Six particles of charge −1 and two of charge 2 in a parabolic dot, at coupling 0.094

In the 3D continuum and in oscillator units, H = Σ (pᵢ² + rᵢ²)/2 + 0.094Σ qᵢqⱼ/rᵢⱼ, with each pair counted once, q = −1 for six particles and q = 2 for two, and no exchange symmetry imposed. Bound the lowest energy E.

Final and intermediate bounds are rounded outwards (lower ones down, upper ones up). Gaps come from the printed numbers.

1. Hall and Post's identity. Σ pᵢ² = ((Σ pᵢ)² + Σ (pᵢ − pⱼ)²)/8, and the same holds for positions. A pair has r = rᵢⱼ, −i∇ = (pᵢ − pⱼ)/2 and g = 4qᵢqⱼ times the coupling. H is the centre of mass, at 3/2, plus 1/4 of a sum over pairs of h = −∇² + r²/4 + g/r, with g = 0.376 for 15 −− pairs, 1.504 for one ++ pair and −0.752 for twelve +− pairs. Replacing each h by its lowest level bounds E from below. That is an s level, so only s levels count here. At g = 0 the first two are 3/2 and 7/2. In the first, ⟨1/r⟩ = √(2/π), which is between 0.79788 and 0.79789, ⟨r⟩ is twice that, and 1/r has the variance 1 − 2/π < 0.3634.

2. Shared kinetic energy and Bazley. An attraction can take a share t of the kinetic energy, which makes a hydrogen atom at −g²/(4t) and leaves an oscillator scaled by √(1 − t). By Cauchy–Schwarz, a repulsion lifts the lowest level by at least g/⟨r⟩, up to the next s level (Bazley).
g = 0.376: h ≥ 1.5 + min(0.376/(2·0.79789), 2) ≥ 1.73562
g = 1.504: h ≥ 1.5 + min(1.504/(2·0.79789), 2) ≥ 2.44248
g = −0.752: h ≥ 1.5·√0.6 − 0.752²/(4·0.4) ≥ 0.80845
So E ≥ 3/2 + (15/4)·1.73562 + (1/4)·2.44248 + 3·0.80845 ≥ 11.0445.

3. Temple's inequality. In the ground state at g = 0, h has the mean 3/2 + g√(2/π) and the variance g²(1 − 2/π). If the mean is below the second s level, the lowest is at least mean − variance/(second − mean). A repulsion only raises levels, and for an attraction, Weyl's inequality bounds the second s level by the oscillator's second plus the atom's first.
g = 0.376: the second s level is at least 3.5, and the mean is between 1.80000 and 1.80001, so h ≥ 1.80000 − 0.3634·0.376²/(3.5 − 1.80001) ≥ 1.76977.
g = 1.504: the second s level is at least 3.5, and the mean is between 2.70001 and 2.70002, so h ≥ 2.70001 − 0.3634·1.504²/(3.5 − 2.70002) ≥ 1.67246, and step 2's value stays.
g = −0.752: the second s level is at least 3.5·√0.74 − 0.752²/(4·0.26) ≥ 2.467, and the mean is between 0.89999 and 0.90000, so h ≥ 0.89999 − 0.3634·0.752²/(2.467 − 0.90000) ≥ 0.76884, and step 2's value stays.
So E ≥ 3/2 + (15/4)·1.76977 + (1/4)·2.44248 + 3·0.80845 ≥ 11.1726.

4. A squeezed Gaussian. Any state's mean energy bounds E from above. Take the ground state without charges, and multiply the variance of each relative (Jacobi) mode by some u, which makes its energy 0.75(u + 1/u). A pair whose variance is multiplied by s has ⟨1/r⟩ = √(2/π)/√s. A like pair has its group's factor. The variance of a +− pair comes from each particle's offset from its group's centre, with the share (n − 1)/(2n) for a group of n, and the rest from the centres' separation. Take u = 1.02 for the five modes within the negative charges, 0.95 for the mode within the positive charges and 0.83 for the motion of one sign against the other. A +− pair's variance is then multiplied by (5/12)·1.02 + (1/4)·0.95 + (1/3)·0.83 = 1127/1200.
The relative oscillators give 0.75·(5·(1.02 + 1/1.02) + 0.95 + 1/0.95 + 0.83 + 1/0.83) ≤ 10.52956, and the charges 0.094·√(2/π)·(15/√1.02 + 4/√0.95 − 24/√(1127/1200)) ≤ −0.43567. So E ≤ 3/2 + 10.52956 − 0.43567 ≤ 11.5939.

Result: 11.1726 ≤ E ≤ 11.5939. Relative to the attraction in the free ground state, 12·0.188·√(2/π) ≈ 1.80, the gaps are 30.5% (shared kinetic energy and Bazley) and 23.4% (Temple). So the charges lower the energy from 12.

Second case. H = Σ (pᵢ² + rᵢ²)/2 + 0.12Σ qᵢqⱼ/rᵢⱼ, with each pair counted once, q = −1 for six particles and q = 2 for two, and no exchange symmetry imposed.

1. Hall and Post's identity. H is the centre of mass, at 3/2, plus 1/4 of a sum over pairs of h = −∇² + r²/4 + g/r, with g = 0.48 for 15 −− pairs, 1.92 for one ++ pair and −0.96 for twelve +− pairs.

2. Shared kinetic energy and Bazley.
g = 0.48: h ≥ 1.5 + min(0.48/(2·0.79789), 2) ≥ 1.8007
g = 1.92: h ≥ 1.5 + min(1.92/(2·0.79789), 2) ≥ 2.7031
g = −0.96: h ≥ 1.5·√0.5 − 0.96²/(4·0.5) ≥ 0.5998
So E ≥ 3/2 + (15/4)·1.8007 + (1/4)·2.7031 + 3·0.5998 ≥ 10.727.

3. Temple's inequality.
g = 0.48: the second s level is at least 3.5, and the mean is between 1.8829 and 1.8830, so h ≥ 1.8829 − 0.3634·0.48²/(3.5 − 1.8830) ≥ 1.8311.
g = 1.92: the second s level is at least 3.5, and the mean is between 3.0319 and 3.0320, so h ≥ 3.0319 − 0.3634·1.92²/(3.5 − 3.0320) ≥ 0.1694, and step 2's value stays.
g = −0.96: the second s level is at least 3.5·√0.67 − 0.96²/(4·0.33) ≥ 2.166, and the mean is between 0.7340 and 0.7341, so h ≥ 0.7340 − 0.3634·0.96²/(2.166 − 0.7341) ≥ 0.5001, and step 2's value stays.
So E ≥ 3/2 + (15/4)·1.8311 + (1/4)·2.7031 + 3·0.5998 ≥ 10.841.

4. A squeezed Gaussian. Take u = 1.02 for the five modes within the negative charges, 0.9 for the mode within the positive charges and 0.8 for the motion of one sign against the other. A +− pair's variance is then multiplied by (5/12)·1.02 + (1/4)·0.9 + (1/3)·0.8 = 11/12.
The relative oscillators give 0.75·(5·(1.02 + 1/1.02) + 0.9 + 1/0.9 + 0.8 + 1/0.8) ≤ 10.5474, and the charges 0.12·√(2/π)·(15/√1.02 + 4/√0.9 − 24/√(11/12)) ≤ −0.5743. So E ≤ 3/2 + 10.5474 − 0.5743 ≤ 11.474.

Result: 10.841 ≤ E ≤ 11.474. Relative to the attraction in the free ground state, 12·0.24·√(2/π) ≈ 2.30, the gaps are 32.5% (shared kinetic energy and Bazley) and 27.5% (Temple). So the charges lower the energy from 12.

Third case. H = Σ (pᵢ² + rᵢ²)/2 + 0.17Σ qᵢqⱼ/rᵢⱼ, with each pair counted once, q = −1 for six particles and q = 2 for two, and no exchange symmetry imposed.

1. Hall and Post's identity. H is the centre of mass, at 3/2, plus 1/4 of a sum over pairs of h = −∇² + r²/4 + g/r, with g = 0.68 for 15 −− pairs, 2.72 for one ++ pair and −1.36 for twelve +− pairs.

2. Shared kinetic energy and Bazley.
g = 0.68: h ≥ 1.5 + min(0.68/(2·0.79789), 2) ≥ 1.9261
g = 2.72: h ≥ 1.5 + min(2.72/(2·0.79789), 2) ≥ 3.2044
g = −1.36: h ≥ 1.5·√0.4 − 1.36²/(4·0.6) ≥ 0.1780
So E ≥ 3/2 + (15/4)·1.9261 + (1/4)·3.2044 + 3·0.1780 ≥ 10.057.

3. Temple's inequality.
g = 0.68: the second s level is at least 3.5, and the mean is between 2.0425 and 2.0426, so h ≥ 2.0425 − 0.3634·0.68²/(3.5 − 2.0426) ≥ 1.9272.
g = 2.72: the second s level is at least 3.5, and the mean is between 3.6702 and 3.6703, which is too weak for Temple's inequality, so step 2's value stays.
g = −1.36: the second s level is at least 3.5·√0.56 − 1.36²/(4·0.44) ≥ 1.568, and the mean is between 0.4148 and 0.4149, so h ≥ 0.4148 − 0.3634·1.36²/(1.568 − 0.4149) ≥ −0.1682, and step 2's value stays.
So E ≥ 3/2 + (15/4)·1.9272 + (1/4)·3.2044 + 3·0.1780 ≥ 10.062.

4. A squeezed Gaussian. Take u = 1.03 for the five modes within the negative charges, 0.9 for the mode within the positive charges and 0.7 for the motion of one sign against the other. A +− pair's variance is then multiplied by (5/12)·1.03 + (1/4)·0.9 + (1/3)·0.7 = 0.8875.
The relative oscillators give 0.75·(5·(1.03 + 1/1.03) + 0.9 + 1/0.9 + 0.7 + 1/0.7) ≤ 10.6081, and the charges 0.17·√(2/π)·(15/√1.03 + 4/√0.9 − 24/√0.8875) ≤ −0.8788. So E ≤ 3/2 + 10.6081 − 0.8788 ≤ 11.230.

Result: 10.062 ≤ E ≤ 11.230. Relative to the attraction in the free ground state, 12·0.34·√(2/π) ≈ 3.26, the gaps are 36.0% (shared kinetic energy and Bazley) and 35.8% (Temple). So the charges lower the energy from 12.